A one-dimensional mixture of three Bose gases and one Fermi gas with contact repulsion

Spinless particles fill an infinite line, with ħ = 1, total density 1 and pair potentials λc δ(x − x′). We bound the ground-state energy per particle, E, at λ = 0.02, 0.1, 1 and 2.

Species | Density | Mass | c with A | c with B | c with C | c with D
A (boson) | 0.2 | 1 | 2 | 2 | 2 | 2
B (boson) | 0.1 | 2 | 2 | 3 | 1 | 1
C (boson) | 0.5 | 1 | 2 | 1 | 4 | 3
D (fermion) | 0.2 | 2 | 2 | 1 | 3 | –

Bounds on E and e(γ) are rounded outwards (lower ones down, upper ones up). Gaps come from the printed numbers.

A Lieb–Liniger gas of density n, inverse mass μ and coupling g has the energy density μn³e(γ)/2, with γ = g/(μn). Here e rises from γ at weak coupling to π²/3, and is enclosed from its integral equation, at the unrounded γ. The lowest state of any symmetry is bosonic, so this is a lower bound for any set of species that share μ and g. Split H into such pieces, where the μ's of those that hold a species add to at most its 1/mass, and the g's of those that hold a pair to at most its λc. The pieces' energies add to a lower bound. Like fermions never meet, so their coupling counts as ∞.

λ | Piece | n | μ | g | γ | e(γ) ≥ | Energy
0.02 | ABCD | 1 | 0.072 | 0.02 | 0.278 | 0.2206 | 0.00794
0.02 | ACD | 0.9 | 0.065 | 0.02 | 0.342 | 0.2645 | 0.00627
0.02 | CD | 0.7 | 0.048 | 0.02 | 0.595 | 0.4230 | 0.00348
0.02 | B | 0.1 | 0.428 | 0.04 | 0.935 | 0.6066 | 0.00013
0.02 | C | 0.5 | 0.815 | 0.02 | 0.0491 | 0.04462 | 0.00227
0.02 | D | 0.2 | 0.315 | ∞ | ∞ | 3.289 | 0.00414
So E ≥ 0.0242. Unused coupling: AB 0.02.
0.1 | ABCD | 1 | 0.19 | 0.1 | 0.526 | 0.3820 | 0.03629
0.1 | ACD | 0.9 | 0.18 | 0.1 | 0.617 | 0.4358 | 0.02859
0.1 | CD | 0.7 | 0.129 | 0.1 | 1.11 | 0.6906 | 0.01528
0.1 | B | 0.1 | 0.31 | 0.2 | 6.45 | 1.977 | 0.00031
0.1 | C | 0.5 | 0.501 | 0.1 | 0.399 | 0.3023 | 0.00947
0.1 | D | 0.2 | 0.001 | ∞ | ∞ | 3.289 | 0.00001
So E ≥ 0.0899. Unused coupling: AB 0.1.
1 | ABCD | 1 | 0.29 | 1 | 3.45 | 1.463 | 0.2121
1 | ACD | 0.9 | 0.21 | 0.96 | 5.08 | 1.781 | 0.1363
1 | AC | 0.7 | 0.022 | 0.04 | 2.60 | 1.240 | 0.0047
1 | B | 0.1 | 0.21 | 2 | 95.2 | 3.155 | 0.0003
1 | C | 0.5 | 0.478 | 2 | 8.37 | 2.180 | 0.0651
So E ≥ 0.418. Unused coupling: AB 1, AD 0.04, CD 1.04.
2 | ABCD | 1 | 0.38 | 2 | 5.26 | 1.811 | 0.3441
2 | ACD | 0.9 | 0.12 | 0.88 | 8.15 | 2.160 | 0.0945
2 | AC | 0.7 | 0.3 | 1.12 | 5.33 | 1.822 | 0.0937
2 | B | 0.1 | 0.12 | 4 | 333 | 3.250 | 0.0002
2 | C | 0.5 | 0.2 | 4 | 40.0 | 2.984 | 0.0373
So E ≥ 0.569. Unused coupling: AB 2, AD 1.12, CD 3.12.

From above, a group of species shares one Lieb–Liniger wavefunction, with μ averaged over its particles and g over its pairs. Groups that overlap are independent, and add the mean field λc n n′ for each two of their species. Separate domains divide the line; n is then the density inside one, and its energy is weighted by its share.

λ | Group | Domain (share) | n | μ | g | γ | e(γ) ≤ | Energy
0.02 | AB | 1 (1) | 0.3 | 5/6 | 19/450 | 0.169 | 0.1413 | 0.00159
0.02 | C | 1 (1) | 0.5 | 1 | 0.08 | 0.160 | 0.1345 | 0.00841
0.02 | D | 1 (1) | 0.2 | 0.5 | ∞ | ∞ | 3.290 | 0.00658
Mean field adds 0.01300, so E ≤ 0.0296.
0.1 | AB | 1 (1) | 0.3 | 5/6 | 19/90 | 0.844 | 0.5606 | 0.00631
0.1 | C | 1 (1) | 0.5 | 1 | 0.4 | 0.800 | 0.5372 | 0.03358
0.1 | D | 1 (1) | 0.2 | 0.5 | ∞ | ∞ | 3.290 | 0.00658
Mean field adds 0.06500, so E ≤ 0.1115.
1 | AC | 1 (0.72) | 35/36 | 1 | 148/49 | 3.11 | 1.380 | 0.4565
1 | B | 2 (0.28) | 5/14 | 0.5 | 3 | 16.8 | 2.636 | 0.0084
1 | D | 2 (0.28) | 5/7 | 0.5 | ∞ | ∞ | 3.290 | 0.0839
Mean field adds 0.0714, so E ≤ 0.621.
2 | ABC | 1 (0.79) | 80/79 | 15/16 | 169/32 | 5.56 | 1.857 | 0.7141
2 | D | 2 (0.21) | 20/21 | 0.5 | ∞ | ∞ | 3.290 | 0.1492
So E ≤ 0.864.

Method | λ = 0.02 | λ = 0.1 | λ = 1 | λ = 2
E ≥, pieces of one species (0.1 s per λ) | 0.0158 | 0.0431 | 0.150 | 0.181
E ≥, pieces of up to two species (0.1 s) | 0.0213 | 0.0724 | 0.327 | 0.420
E ≥, pieces of up to three species (0.2 s) | 0.0238 | 0.0879 | 0.410 | 0.553
E ≥, pieces of up to four species (0.2 s) | 0.0242 | 0.0899 | 0.418 | 0.569
E ≤, all independent | 0.0297 | 0.1122 | 0.841 | 1.562
E ≤, one group | 1.3982 | 1.3982 | 1.399 | 1.399
E ≤, all apart | 0.0647 | 0.1803 | 0.696 | 0.910
E ≤, best grouping | 0.0296 | 0.1115 | 0.621 | 0.864
best gap/upper bound | 18% | 19% | 33% | 34%